Building a superpotential for the exponential well, one function at a time

In the continuum in three dimensions, H = −∇² + V(r) (ħ = 1, mass ½), with V(r) = −150e^(−r). Bound the lowest level E with ℓ = 0 and with ℓ = 1 by factorizing H. Errors are relative to the binding energy.

Bounds are rounded outwards (lower ones down, upper ones up). Errors come from the printed numbers, unless stated otherwise.

For ℓ = 0 and any φ(r), let A = d/dr − 1/r + φ. On reduced radial functions H = A†A + L, where L = V + φ′ + 2φ/r − φ², so E ≥ inf L (Barta), as A†A ≥ 0. If the solution of Au = 0 has a finite norm and energy, it gives the upper bound ⟨L⟩. Maximizing inf L is a convex problem. Of 27 candidate terms, each step adds the one that does best and can be rounded and proved in interval arithmetic, with near ties going to the shorter formula. A few of the others, picked by rank, are compared with it, using unrounded and uncertified optima. The tables give each step's bounds, L at a few radii, and the time to round and prove the lower bound. Errors are measured from the middle of the node count's interval.

1. Alone, r e^(−r) leaves an error of 3.6%. Using r/(0.25 + r²) instead would make it 1.3 times as large, and using r/√(0.04 + r²) instead would make it 1.5 times as large. With φ = 18.4r e^(−r), L = −94.8e^(−r) − 18.4r e^(−r) − 338.56r²e^(−2r) ≥ −94.9, tightest at r ≈ 0 and 0.61.
2. Adding r/√(0.25 + r²) removes 94% of the error. That gain would be 98% as large with r e^(−10r), 94% with 1/(0.5 + r) and 88% with r e^(−25r²). With φ = 34r e^(−r) − 7.295r/√(0.25 + r²), L = −21.885/√(0.25 + r²) − 53.217025r²/(0.25 + r²) + 7.295r²/(0.25 + r²)^(3/2) − 48e^(−r) − 34r e^(−r) + 496.06r²e^(−r)/√(0.25 + r²) − 1156r²e^(−2r) ≥ −91.82, tightest at r ≈ 0.23 and 0.43.
3. Adding r e^(−4r²) removes 11% of the error. That gain would be 92% as large with r/√(1 + r²), 45% with 1/r and 41% with a constant. With φ = 34.2r e^(−r) − 7.3r/√(0.25 + r²) − 0.19r e^(−4r²), φ′ = 34.2(1 − r)e^(−r) − 14.6/(1 + 4r²)^(3/2) + 0.19(8r² − 1)e^(−4r²) and L ≥ −91.8, tightest at r ≈ 0.20 and 0.48.
4. Adding r e^(−5r) removes 53% of the error. That gain would be 88% as large with r e^(−r²). With φ = 10r e^(−r) + 3.5r/√(0.25 + r²) − 2.54r e^(−4r²) + 4.97r e^(−5r), φ′ = 10(1 − r)e^(−r) + 7/(1 + 4r²)^(3/2) + 2.54(8r² − 1)e^(−4r²) + 4.97(1 − 5r)e^(−5r) and L ≥ −91.711, tightest at r ≈ 0, 0.27 and 0.58.
5. Adding r/√(1 + r²) removes 96% of the error. That gain would be 97% as large with r e^(−2r). With φ = 0.7r e^(−r) + 1.6r/√(0.25 + r²) + 0.421r e^(−4r²) + 7.213r e^(−5r) + 7.9213r/√(1 + r²), φ′ = 0.7(1 − r)e^(−r) + 3.2/(1 + 4r²)^(3/2) + 0.421(1 − 8r²)e^(−4r²) + 7.213(1 − 5r)e^(−5r) + 7.9213/(1 + r²)^(3/2) and L ≥ −91.6367, tightest at r ≈ 0.22 and 0.46.

A validated node count gives −91.6332303 < E < −91.6332302.
step | lower | error | upper | error | L(0.05) | L(0.18) | L(0.32) | L(0.49) | L(0.8) | time
1 | −94.9 | 3.6% | u ∉ L² | – | −91.8 | −89.6 | −91.4 | −94.1 | −93.0 | 10 ms
2 | −91.82 | 0.20% | u ∉ L² | – | −91.48 | −91.79 | −91.80 | −91.78 | −87.86 | 50 ms
3 | −91.8 | 0.18% | u ∉ L² | – | −91.51 | −91.79 | −91.73 | −91.78 | −88.32 | 90 ms
4 | −91.711 | 0.085% | −91.6314 | 0.0020% | −91.441 | −91.633 | −91.695 | −91.670 | −90.696 | 0.1 s
5 | −91.6367 | 0.0038% | −91.63322980 | 4.9×10⁻⁷% | −91.5863 | −91.6348 | −91.6352 | −91.6364 | −91.6341 | 0.2 s

Refitting without one term multiplies the final unrounded error by 5.0 (r e^(−r)), 4.5 (r/√(0.25 + r²)), 3.5 (r e^(−4r²)), 47 (r e^(−5r)) and 23 (r/√(1 + r²)).

For ℓ = 1, L = V + φ′ + 4φ/r − φ².

1. Alone, r e^(−r) leaves an error of 2.1%. Using r/√(0.04 + r²) instead would make it 3.3 times as large, and using a constant instead would make it 4.6 times as large. With φ = 15.8r e^(−r), L = −71e^(−r) − 15.8r e^(−r) − 249.64r²e^(−2r) ≥ −71.3, tightest at r ≈ 0.61.
2. Adding e^(−10r) removes 39% of the error. That gain would be 101% as large with r e^(−100r²) (a longer formula, which leaves nearly the same error). With φ = 15r e^(−r) + 0.06e^(−10r), L = −75e^(−r) − 15r e^(−r) − 225r²e^(−2r) + 0.24e^(−10r)/r − 0.6e^(−10r) − 1.8r e^(−11r) − 0.0036e^(−20r) ≥ −70.74, tightest at r ≈ 0.51.
3. Adding r/√(4 + r²) removes 66% of the error. That gain would be 98% as large with r e^(−0.5r). With φ = 12r e^(−r) + 1.4e^(−10r) + 4.22r/√(4 + r²), L = 21.1/√(4 + r²) − 17.8084r²/(4 + r²) − 4.22r²/(4 + r²)^(3/2) − 90e^(−r) − 12r e^(−r) − 101.28r²e^(−r)/√(4 + r²) − 144r²e^(−2r) + 5.6e^(−10r)/r − 14e^(−10r) − 11.816r e^(−10r)/√(4 + r²) − 33.6r e^(−11r) − 1.96e^(−20r) ≥ −70.16, tightest at r ≈ 0.24 and 0.65.

A validated node count gives −69.86276 < E < −69.86275.
step | lower | error | upper | error | L(0.1) | L(0.32) | L(0.49) | L(0.7) | L(1) | time
1 | −71.3 | 2.1% | u ∉ L² | – | −67.7 | −68.7 | −70.7 | −70.9 | −65.7 | 10 ms
2 | −70.74 | 1.3% | u ∉ L² | – | −70.46 | −70.11 | −70.73 | −69.65 | −63.56 | 30 ms
3 | −70.16 | 0.43% | −69.8551 | 0.011% | −59.82 | −69.97 | −69.94 | −70.12 | −68.18 | 60 ms

At step 3 the dual optimum (uncertified), the lowest-energy distribution that these terms can't rule out, puts probabilities 0.31 and 0.69 at r ≈ 0.243 and 0.626. Its ⟨r⟩ ≈ 0.507 and ⟨V⟩ ≈ −91.8 compare with the true 0.508 and −91.7.

These factorizations alone put the excitation energy between 21.47 and 21.79.